Bottom of the lowest band, from local energies, in a hexagonal lattice with plane group p6mm

A particle in the infinite continuum has H = −∇² + V, where

V = −0.5 C₁ − 0.8 C₂ + 0.2 C₃
C₁ = cos(2x − y) + cos(x − 2y) + cos(x + y)
C₂ = cos 2x + cos 2y + cos(2x − 2y)
C₃ = cos(3x − 2y) + cos(3x − y) + cos(2x − 3y) + cos(2x + y) + cos(x − 3y) + cos(x + 2y)

The coordinates are the phases bᵢ·r of the cell's reciprocal basis, so ∇² = ∂x² + ∂x∂y + ∂y², with energies in units of ħ²b₁²/2m. Reciprocal vectors G = (h, j) have integer entries, and |G|² = h² + hj + j². Bound the least energy E₀, which is measured from V's mean.

Bounds are rounded outwards (lower ones down, upper ones up). Percentages come from the printed numbers.

Term by term V ≥ −(0.5×3 + 0.8×3 + 0.2×6) = −5.1, and subdividing the cell proves V ≥ v = −2.71. To improve on E₀ ≥ −2.71, write H = (∇ + ∇S)†·(∇ + ∇S) + ε, with S real and periodic. Here ε = V + ∇²S − |∇S|² is the local energy of exp(−S). The first term is nonnegative and annihilates exp(−S), so min ε ≤ E₀ ≤ max ε (Barta).

Build S from C₁, C₂ and C₃. Each symmetrized wave C below has −∇²C = tC, so its coefficient in ∇Cᵢ·∇Cⱼ is that in CᵢCⱼ times (tᵢ + tⱼ − t)/2.

wave | t | size at most
C₁ | 3 | 3
C₂ | 4 | 3
C₃ | 7 | 6
C₄ = cos x + cos y + cos(x − y) | 1 | 3
C₅ = cos 3x + cos 3y + cos(3x − 3y) | 9 | 3
C₆ = cos(4x − 2y) + cos(2x − 4y) + cos(2x + 2y) | 12 | 3
C₇ = cos(4x − 3y) + cos(4x − y) + cos(3x − 4y) + cos(3x + y) + cos(x − 4y) + cos(x + 3y) | 13 | 6
C₈ = cos 4x + cos 4y + cos(4x − 4y) | 16 | 3
C₉ = cos(5x − 3y) + cos(5x − 2y) + cos(3x − 5y) + cos(3x + 2y) + cos(2x − 5y) + cos(2x + 3y) | 19 | 6
C₁₀ = cos(5x − 4y) + cos(5x − y) + cos(4x − 5y) + cos(4x + y) + cos(x − 5y) + cos(x + 4y) | 21 | 6
C₁₁ = cos 5x + cos 5y + cos(5x − 5y) | 25 | 3
C₁₂ = cos(6x − 3y) + cos(3x − 6y) + cos(3x + 3y) | 27 | 3
C₁₃ = cos(6x − 4y) + cos(6x − 2y) + cos(4x − 6y) + cos(4x + 2y) + cos(2x − 6y) + cos(2x + 4y) | 28 | 6

C₁² = 3/2 + C₁ + C₅ + (1/2) C₆, so |∇C₁|² = 9/2 + (3/2) C₁ − (3/2) C₅ − (3/2) C₆
C₁C₂ = C₄ + (1/2) C₃ + (1/2) C₇, so ∇C₁·∇C₂ = 3 C₄ − (3/2) C₇
C₁C₃ = C₄ + C₂ + (1/2) C₃ + (1/2) C₇ + C₈ + (1/2) C₉, so ∇C₁·∇C₃ = (9/2) C₄ + 3 C₂ + (3/4) C₃ − (3/4) C₇ − 3 C₈ − (9/4) C₉
C₂² = 3/2 + C₂ + C₆ + (1/2) C₈, so |∇C₂|² = 6 + 2 C₂ − 2 C₆ − 2 C₈
C₂C₃ = C₄ + C₁ + C₅ + (1/2) C₇ + (1/2) C₉ + (1/2) C₁₀, so ∇C₂·∇C₃ = 5 C₄ + 4 C₁ + C₅ − (1/2) C₇ − 2 C₉ − (5/2) C₁₀
C₃² = 3 + C₄ + C₁ + C₃ + C₆ + C₈ + C₁₀ + C₁₁ + C₁₂ + (1/2) C₁₃, so |∇C₃|² = 21 + (13/2) C₄ + (11/2) C₁ + (7/2) C₃ + C₆ − C₈ − (7/2) C₁₀ − (11/2) C₁₁ − (13/2) C₁₂ − (7/2) C₁₃

For S = s₁C₁ + s₂C₂ + s₃C₃, ε has mean −4.5 s₁² − 6 s₂² − 21 s₃², and its terms include C₁ times −0.5 − 3 s₁ − 1.5 s₁² − 8 s₂s₃ − 5.5 s₃², C₂ times −0.8 − 4 s₂ − 6 s₁s₃ − 2 s₂² and C₃ times 0.2 − 7 s₃ − 1.5 s₁s₃ − 3.5 s₃².

The coefficients −1/6, −0.2 and 1/35 would make ∇²S cancel V. Tuned for a term-by-term estimate, S = −0.14 C₁ − 0.15 C₂ + 0.029 C₃ gives
ε = −0.240861 − 0.0792255 C₁ − 0.22064 C₂ + 0.0001465 C₃ − 0.0514265 C₄ + 0.0381 C₅ + 0.073559 C₆ + 0.05256 C₇ + 0.021481 C₈ − 0.03567 C₉ − 0.0188065 C₁₀ + 0.0046255 C₁₁ + 0.0054665 C₁₂ + 0.0029435 C₁₃.
The waves add up to at most 2.1444 in size, so E₀ ≥ −2.386.

Tuned for the true minimum, S = −0.15 C₁ − 0.18 C₂ + 0.037 C₃ gives
ε = −0.324399 − 0.0379995 C₁ − 0.1115 C₂ − 0.0554665 C₃ − 0.0543485 C₄ + 0.04707 C₅ + 0.097181 C₆ + 0.066015 C₇ + 0.032869 C₈ − 0.051615 C₉ − 0.0285085 C₁₀ + 0.0075295 C₁₁ + 0.0088985 C₁₂ + 0.0047915 C₁₃.
At (0, 0), ε ≈ −0.744, and subdivision proves −0.752 ≤ ε ≤ 0.20 everywhere.

Since min ε is concave in S, it can be maximized numerically, and then proved by subdivision. The listed waves join S in order of their terms' sizes in the last ε above. The shortfall is measured from the upper end of −0.47058 ≤ E₀ ≤ −0.47057, which Ritz's method and a Schur complement give in 506 fully symmetric functions (the ground state is positive, so it has that symmetry).

waves in S | rounded coefficients of C₁, C₂, C₃ | E₀ ≥ | relative shortfall | time
C₁, C₂ and C₃ | −0.16, −0.18, 0.037 | −0.744 | 58% | 40 ms
+ C₇, C₉ | −0.19, −0.17, 0.035 | −0.677 | 44% | 66 ms
+ C₄, C₆, C₁₀ | −0.14, −0.18, 0.040 | −0.559 | 19% | 0.1 s
+ C₅, C₈, C₁₁, C₁₂, C₁₃ | −0.14, −0.17, 0.045 | −0.491 | 4.3% | 0.3 s
+ 13 more from the previous row's ε | −0.15, −0.17, 0.048 | −0.4727 | 0.45% | 2.0 s

Add one wave to C₁, C₂ and C₃ and optimize again, for six of the ten others. C₄ with a rounded coefficient of −0.19 gives E₀ ≥ −0.632 (removing 41% of the shortfall), C₅ with 0.0072 gives −0.734 (3.7%), C₆ with 0.0032 gives −0.724 (7.3%) and C₇ with 0.0023 gives −0.718 (9.5%). C₉ and C₁₀ each remove little or nothing.

Second-order perturbation theory gives −0.5²×(3/2)/3 − 0.8²×(3/2)/4 − 0.2²×3/7 ≈ −0.3821, which is provably too high, by about 19% of |E₀|.